Spin conditions in density-matrix bounds: TiF⁺, (8e, 8o)

The bond length is set to 1.71 Å. H is the Coulomb Hamiltonian of 8 electrons in the 8 natural orbitals of a CASSCF/cc-pVDZ solution, averaged equally over ³A₂ and ¹A₁, with 11 inner orbitals (7 a₁, 2 b₁, 2 b₂) kept full. This finite model is defined by its integrals in double precision, and its lower bounds say nothing about the continuum.

Orbitals (C2v labels; main atomic weights; outer means beyond the valence shells):
1 (a₁): σ on F; F 2p 86%, Ti 3d 10%
2 (b₁), 3 (b₂): F 2pπ
4 (a₁), 5 (a₂): Ti 3dδ
6 (b₁), 7 (b₂): outer F pπ
8 (a₁): partly outer F pσ

The determinant Φ with occupations |22211000⟩ and unpaired spins up lies at −947.6775 hartree. E is H's lowest triplet eigenvalue, in millihartree (mEh) from there, and −E will be called the correlation energy. How much does each way of imposing the spin tighten the lower bound, and can the bounds order the triplet and the singlet of this H?

Energy bounds are rounded outwards (lower ones down, upper ones up). The gaps and percentages that follow come from the printed numbers.

⟨H⟩ is linear in the one- and two-electron density matrices (the moments), so its minimum under conditions that every state obeys is a lower bound, here certified in interval arithmetic. The minimizing moments are called the optimum. With annihilators a, occupations n = a†a and their total N, ⟨B†B⟩ ≥ 0 for any linear combination B of monomials aa (D), a†a† (Q) or a†a (G). For aaa (T1) or a†aa (T2), the three-electron terms cancel in ⟨B†B + BB†⟩ ≥ 0. T2′ is ⟨B†B + CC†⟩ ≥ 0, where C is of type a†aa and B adds single annihilators to it.

Full CI (600 ³A₂ functions) gives a state Ψ with the leading weights |22211000⟩ 0.967, |21111110⟩ 0.0067, |11211101⟩ 0.0063, |12111011⟩ 0.0063, |20211200⟩ 0.0040, |22011020⟩ 0.0040 and occupations 1.978, 1.978, 1.978, 1.000, 1.000, 0.022, 0.022, 0.022. Ψ proves E ≤ −105.338 and is numerically exact, so a lower bound's gap to that is its own slack. The lowest singlet (¹A₁, led by |22220000⟩ 0.484, |22202000⟩ 0.484) is at most −77.758, the lowest quintet (⁵A₂, led by |21211100⟩ 0.443, |22111010⟩ 0.443) is at most 774.4 and the lowest septet (⁷A₂, led by |21111110⟩ 0.791, |11211101⟩ 0.096) is at most 1687.3.

With only ⟨X(N − 8)⟩ = 0, for X = 1 or a†a, every spin is admitted. ⟨X(S_z − 1)⟩ = 0 admits every S ≥ 1. ⟨S²⟩ = 2 on spin-averaged moments admits mixtures, such as 2/3 singlet and 1/3 quintet (2/3×0 + 1/3×6 = 2). Those trial states give 2/3×(−77.758) + 1/3×774.4 ≈ 206.3, which is above E, so this mixture does no harm. One can also fix ⟨S²⟩ together with any S_z of the triplet. In the top component, S_z = 1, which is Ψ's and has 5 ↑ and 3 ↓ electrons, ⟨S₋S₊⟩ = 2 − 1×2 = 0, so ⟨XS₊⟩ = 0 as well.

Lower bounds on E, with gaps over the correlation energy (– was not run):
imposed | moments | DQG | DQG+T1 | DQG+T1+T2′ | seconds | ⟨S²⟩ at DQG
no spin | 319 | −110.39 (4.8%) | −107.38 (1.9%) | −105.672 (0.32%) | 0.3/0.8/4.1 | 2.02
S², averaged | 319 | −110.37 (4.8%) | −107.108 (1.7%) | −105.664 (0.31%) | 0.3/0.6/3.9 | 2.00
S_z = 1 alone | 804 | −107.221 (1.8%) | −106.892 (1.5%) | – | 1.2/2.3 | 2.00
S², S_z = 0 | 804 | −109.90 (4.3%) | −107.049 (1.6%) | – | 1.1/2.3 | 2.00
S², S_z = 1, S₊ | 804 | −107.153 (1.7%) | −106.883 (1.5%) | −105.615 (0.26%) | 1.4/2.2/19 | 2.00

The top component closes 64% of the averaged DQG gap.

Even in the top component, the DQG optimum violates T1, for example on orbitals 1 [σ on F] and 8 [partly outer F pσ]. For B = a₈↑a₁↓a₁↑ (braces are anticommutators), {B†, B} = n₁↑n₁↓n₈↑ + (1−n₁↑)(1−n₁↓)(1−n₈↑) = 1 − n₁↑ − n₁↓ − n₈↑ + n₁↑n₁↓ + n₁↑n₈↑ + n₁↓n₈↑ has the mean 0.00027 in Ψ, but −0.00013 in that optimum. Alone, this inequality gains next to nothing.

There too, the DQG optimum violates T2, for example on orbitals 3 [F 2pπ] and 4, 5 [Ti 3dδ]. Take B₁ = a†₃↓a₅↑a₄↓ and B₂ = a†₃↓a₅↓a₄↑.
rounded mean of | Ψ | DQG
{B₁†, B₁} = (1−n₃↓)n₄↓n₅↑ + n₃↓(1−n₄↓)(1−n₅↑) = n₃↓ − n₃↓n₄↓ − n₃↓n₅↑ + n₄↓n₅↑ | 0.00008 | 0.00000
{B₂†, B₂} = (1−n₃↓)n₄↑n₅↓ + n₃↓(1−n₄↑)(1−n₅↓) | 0.00008 | 0.00000
{B₁†, B₂} = [(1−n₃↓) + n₃↓]a†₄↓a†₅↑a₅↓a₄↑ = a†₄↓a†₅↑a₅↓a₄↑ | 0.00006 | 0.00010
In the last column B₁ has a mean square of about zero, which by Cauchy–Schwarz leaves no room for such a cross term. For B = B₁ − B₂, ⟨B†B + BB†⟩ = 0.00000 + 0.00000 − 2×0.00010 = −0.00020, against 0.00004 in Ψ. Alone, this 2×2 block gives E ≥ −107.151, closing 0.1% of the gap.

With averaged moments, the DQG optimum violates T1, for example on orbitals 4 [Ti 3dδ] and 8 [partly outer F pσ]. For B = a₈↑a₄↓a₄↑, {B†, B} = n₄↑n₄↓n₈↑ + (1−n₄↑)(1−n₄↓)(1−n₈↑) = 1 − n₄↑ − n₄↓ − n₈↑ + n₄↑n₄↓ + n₄↑n₈↑ + n₄↓n₈↑ has the rounded mean 0.000 in the averaged Ψ, but −0.002 in that optimum.

The singlet is bounded with averaged moments and ⟨S²⟩ = 0. With the top component's bounds and the two trial energies, that encloses its height above the triplet.
conditions | singlet ≥ | at least | at most
DQG | −81.06 | −81.06 − (−105.338) = 24.278 | −77.758 − (−107.153) = 29.395
DQG+T1 | −79.334 | −79.334 − (−105.338) = 26.004 | −77.758 − (−106.883) = 29.125
DQG+T1+T2′ | −78.042 | −78.042 − (−105.338) = 27.296 | −77.758 − (−105.615) = 27.857
DQG proves that the triplet is the lower of the two in these orbitals, and the last rung pins the splitting to a width of 0.561, or 2.0% of the trial energies' difference.